A four-state model of the dipole moment μ_z of dichlorocarbene, bounded by hand

Dichlorocarbene, CCl₂, lies in the yz plane, with z pointing from C along the bisector of its two equal bonds. It has C–Cl = 1.74 Å and ∠ClCCl = 109°. Take the Coulomb Hamiltonian Ĥ of 18 electrons (22 more are frozen) in 11 orbitals: 6a₁² 5b₂² 7a₁² 6b₂² 8a₁² 2b₁² 2a₂² 7b₂² 9a₁² of Hartree–Fock (RHF) in cc-pVDZ, and the lowest 2 of the 3 virtual combinations closest to the STO-3G space. A is the dipole moment μ_z, Σqz over all charges q, about the centre of nuclear charge (in D).

Keep only the RHF determinant Φ and the normalized parts 9a₁² → 3b₁² of ĤΦ, 2b₁ → 3b₁ of AΦ and 2b₁ 9a₁ → 3b₁ 10a₁ of ĤΦ. In that order, rounding defines a finite model. With rows separated by semicolons, the energy above Φ's, in 0.01 Eh, is
H = [0, 3, 0, 5; 3, 39, −1, 0; 0, −1, 43, 9; 5, 0, 9, 81],
and A = 0.848 + 0.1B, with
B = [0, 0, 23, 0; 0, 15, 0, 0; 23, 0, 34, 16; 0, 0, 16, 19].
Enclose ⟨B⟩ in the lowest eigenvector ψ of H, whose eigenvalue is E₀. Bounds are rounded outwards.

The bounds on s² and 2sΔ, and the second proof's energy U, are rounded up before they are used. Widths and the percentage come from the printed numbers.

Without its first row and column, H has Gershgorin discs that start at 39 − 1 = 38, 43 − 1 − 9 = 33 and 81 − 9 = 72. By interlacing, its second eigenvalue is at least β = 33. The discs of B give −23 ≤ B ≤ 73. A trial vector with mean energy U and variance σ² is within an angle of ψ whose sine s obeys s² ≤ σ²/(σ² + (β − U)²). If B has mean b and variance Δ² in it, splitting ψ along and across it gives b − 2sΔ − s²(b + 23) ≤ ⟨B⟩ ≤ b + 2sΔ + s²(73 − b).

Φ itself has U = b = 0, σ² = 3² + 5² = 34 and Δ² = 23² = 529. So s² ≤ 34/(34 + 33²) ≈ 0.0303, 2sΔ ≤ 8.01, and ⟨B⟩ lies in [−9, 11].

First-order perturbation theory gives (1, −3/39, 0/43, −5/81), and 20 times that rounds to v = (20, −2, 0, −1). Then v·v = 405, Hv = (−11, −18, −7, 19) and Bv = (0, −30, 444, −19), so U = −203/405 ≈ −0.50123, σ² = 855/405 − U² ≈ 1.8599, b = 79/405 ≈ 0.195 and Δ² = 198397/405 − b² ≈ 489.8. So s² ≤ 1.8599/(1.8599 + 33.501²) ≈ 0.00166, 2sΔ ≤ 1.81, and ⟨B⟩ lies in [−1.7, 2.2].

Correcting each entry but the first by its residual over H_ii − U gives (20, −2 + 19/39.5, 7/43.5, −1 − 18.5/81.5), and 5 times that rounds to v = (100, −8, 1, −6). Then v·v = 10101, Hv = (−54, −13, −3, 23) and Bv = (23, −120, 2238, −98), so U = −5437/10101 ≈ −0.5382635, σ² = 3623/10101 − U² ≈ 0.068950, b = 6086/10101 ≈ 0.603 and Δ² = 5033177/10101 − b² ≈ 497.9. So s² ≤ 0.068950/(0.068950 + 33.538²) ≈ 6.13×10⁻⁵, 2sΔ ≤ 0.350, and ⟨B⟩ lies in [0.25, 0.96].

A second proof needs no gap. If H + λB − L is positive, its mean in ψ gives λ⟨B⟩ ≥ L − E₀ ≥ L − U, with U = −0.5382 from the last v. Each L is just under the lowest eigenvalue of H + λB, found numerically, at the best of 12 round λ of each sign. For λ = 0.01 and L = −0.5343 that matrix is [0.5343, 3, 0.23, 5; 3, 39.6843, −1, 0; 0.23, −1, 43.8743, 9.16; 5, 0, 9.16, 81.7243]. Eliminating from the last row up, exactly but shown rounded, leaves [0.22839, 3, −0.33042; 3, 39.6843, −1; −0.33042, −1, 42.84761], then [0.22585, 2.99229; 2.99229, 39.66096], and finally 0.22585 − 2.99229²/39.66096 ≈ 9×10⁻⁵. All pivots are positive, so ⟨B⟩ ≥ (−0.5343 + 0.5382)/0.01 = 0.39.

For λ = −0.01 and L = −0.5473 that matrix is [0.5473, 3, −0.23, 5; 3, 39.3973, −1, 0; −0.23, −1, 43.2073, 8.84; 5, 0, 8.84, 81.3573]. Eliminating from the last row up, exactly but shown rounded, leaves [0.24001, 3, −0.77328; 3, 39.3973, −1; −0.77328, −1, 42.24678], then [0.22586, 2.9817; 2.9817, 39.37363], and finally 0.22586 − 2.9817²/39.37363 ≈ 6×10⁻⁵. All pivots are positive, so ⟨B⟩ ≤ (−0.5473 + 0.5382)/(−0.01) = 0.91.

The second proof's interval is 1.4 times narrower than the first proof's best. Together they put ⟨B⟩ in [0.39, 0.91], and this model's ⟨A⟩ in [0.887, 0.939] D. Diagonalization (uncertified) gives E₀ = −0.5395, a second eigenvalue of 38.7 against β = 33, and ⟨B⟩ = 0.651, of whose size the width is 80%. With all ¹A₁ states of these orbitals, ⟨A⟩ would be 0.97; the bounds cover neither the truncation nor the rounding.